Freezing one spin at a time: a lower bound for an acyclic C₁₄H₁₆ dication in the Hubbard model

The neutral parent is C₁₄H₁₆, with the SMILES [CH2]C(=C)C(C([CH2])=C)=C(C=C)C=CC=C. Its 14 carbons, numbered in that order, have one π orbital each, and the 13 bonds are 1–2–3, 4–5–6, 8–9–10, 11–12–13–14, 2–4, 4–8, 5–7 and 8–11. The Hamiltonian is H = −t Σ hᵢⱼ + U Σ nᵢ↑nᵢ↓, where hᵢⱼ = Σσ (c†ᵢσ cⱼσ + h.c.) hops along a bond. Here t = 1 and U = 2, so energies are in units of t.

We bound E₀, the lowest energy of this finite lattice model with 12 π electrons, from below using only 14×14 matrices.

Bounds are rounded outwards (lower ones down, upper ones up), unless marked “about”. Gaps and percentages come from the printed numbers.

The Hückel levels are ±2.284, ±1.751, ±1.414 (twice), ±0.785, ±0.318 and 0 (twice), so 12 free electrons close a shell below a gap of 0.318. Minimizing the one-body part and the interaction separately gives about −15.93. From above, the best determinant found, with Sᶻ = 1, gives −10.810 and a matrix-product state of bond dimension 200 gives E₀ ≤ −11.554, a correlation energy of 0.744.

Every multiplet has a state with six electrons of each spin. Write H = H↑ + H↓, where H↑ has the up spins' one-body terms and half of the interaction. The down electrons don't move in H↑ (a Falicov–Kimball model), so its minimum is found by freezing them on six atoms, raising those by 1, and filling the lowest six levels. H↓ has the same minimum. There are 3,003 patterns, in 927 symmetry classes, and all were bounded in interval arithmetic in 0.1 s. These are the lowest eight and the highest two. A bond is cut if just one of its ends holds a frozen electron.

frozen on | equivalent patterns | bonds cut | moving electrons there | energy ≥
{1, 3, 4, 6, 7, 11} | 1 | 9 | 1.12 | −6.4715
{1, 3, 4, 6, 7, 9} | 1 | 9 | 1.14 | −6.4537
{1, 3, 4, 6, 7, 13} | 1 | 9 | 1.15 | −6.4474
{1, 3, 4, 6, 7, 14} | 1 | 8 | 1.14 | −6.4305
{1, 3, 6, 7, 9, 11} | 1 | 8 | 1.16 | −6.4185
{1, 3, 6, 7, 11, 13} | 1 | 8 | 1.16 | −6.4174
{1, 3, 4, 6, 7, 10} | 1 | 8 | 1.16 | −6.4078
{1, 3, 6, 7, 9, 14} | 1 | 7 | 1.17 | −6.4034
{2, 8, 9, 10, 11, 12} | 2 | 5 | not unique | −5.2787
{8, 9, 10, 11, 12, 13} | 1 | 2 | not unique | −5.2773

With {1, 3, 4, 6, 7, 11} frozen, the filled levels are −1.932, −1.539, −1.338, −1, −0.567 and −0.097, and the next is 1.000. Before rounding, the filled levels add up to the table's first energy, so E₀ ≥ 2×(−6.4715) = −12.9430. That closes 68% of the distance from −15.93 to the upper bound and leaves 187% of the correlation energy.

Nothing yet makes the frozen and the moving electrons share one density, as the two spins do at Sᶻ = 0 in any multiplet. Adding Σ wᵢ(nᵢ↑ − nᵢ↓) to H↑ and subtracting it from H↓ leaves H unchanged, and keeps the halves mirror images. A moving electron now pays wᵢ and a frozen one −wᵢ. The table gives mean densities per spin and atom for the pattern above, each rounded on its own, and tuned values of w, with w₁ = 0.

equivalent atoms | frozen | moving | trial state | w
1, 3, 6, 7 | 1 | 0.14 | 0.45 | 0
2, 5 | 0 | 0.65 | 0.46 | 0.18
4 | 1 | 0.27 | 0.35 | 0.12
8 | 0 | 0.66 | 0.41 | 0.14
9 | 0 | 0.49 | 0.46 | 0.16
10 | 0 | 0.61 | 0.43 | 0.11
11 | 1 | 0.29 | 0.42 | 0.13
12 | 0 | 0.69 | 0.38 | 0.11
13 | 0 | 0.49 | 0.45 | 0.16
14 | 0 | 0.65 | 0.39 | 0.09

lowest patterns now | bonds cut | filled levels' sum ≥ | Σw over the pattern | energy ≥
{1, 2, 5, 6, 9, 13} | 8 | −5.3462 | 0.68 | −6.0262
{1, 2, 6, 8, 10, 13} | 9 | −5.4360 | 0.59 | −6.0260
{1, 2, 5, 6, 8, 10} | 8 | −5.4157 | 0.61 | −6.0257
{1, 2, 5, 6, 10, 13} | 7 | −5.3951 | 0.63 | −6.0251
{1, 3, 4, 10, 12, 14} | 9 | −5.5941 | 0.43 | −6.0241
{1, 2, 6, 9, 11, 13} | 9 | −5.3936 | 0.63 | −6.0236

So E₀ ≥ 2×(−6.0262) = −12.0524, and the gap shrinks by 64%, to 67% of the correlation energy. For other U and electron numbers N the same steps give:

U | N | a lowest pattern at w = 0 | bonds cut | E₀ ≥ | with tuned w | E₀ ≤ (determinant)
−4 | 12 | {2, 5, 8, 10, 12, 14} | 13 | −32.590 | −32.173 | −30.014
0.5 | 12 | {1, 3, 4, 6, 7, 11} | 9 | −15.010 | −14.676 | −14.565
4 | 12 | {1, 3, 4, 6, 7, 11} | 9 | −11.151 | −10.113 | −7.639
8 | 12 | {1, 3, 6, 7, 10, 14} | 6 | −9.324 | −8.326 | −5.185
16 | 12 | {1, 3, 6, 7, 10, 14} | 6 | −8.224 | −7.404 | −4.316
2 | 10 | {1, 3, 6, 7, 14} | 5 | −13.610 | −12.406 | −11.467
2 | 14 | {1, 3, 4, 5, 9, 11, 13} | 12 | −11.233 | −11.233 | −9.795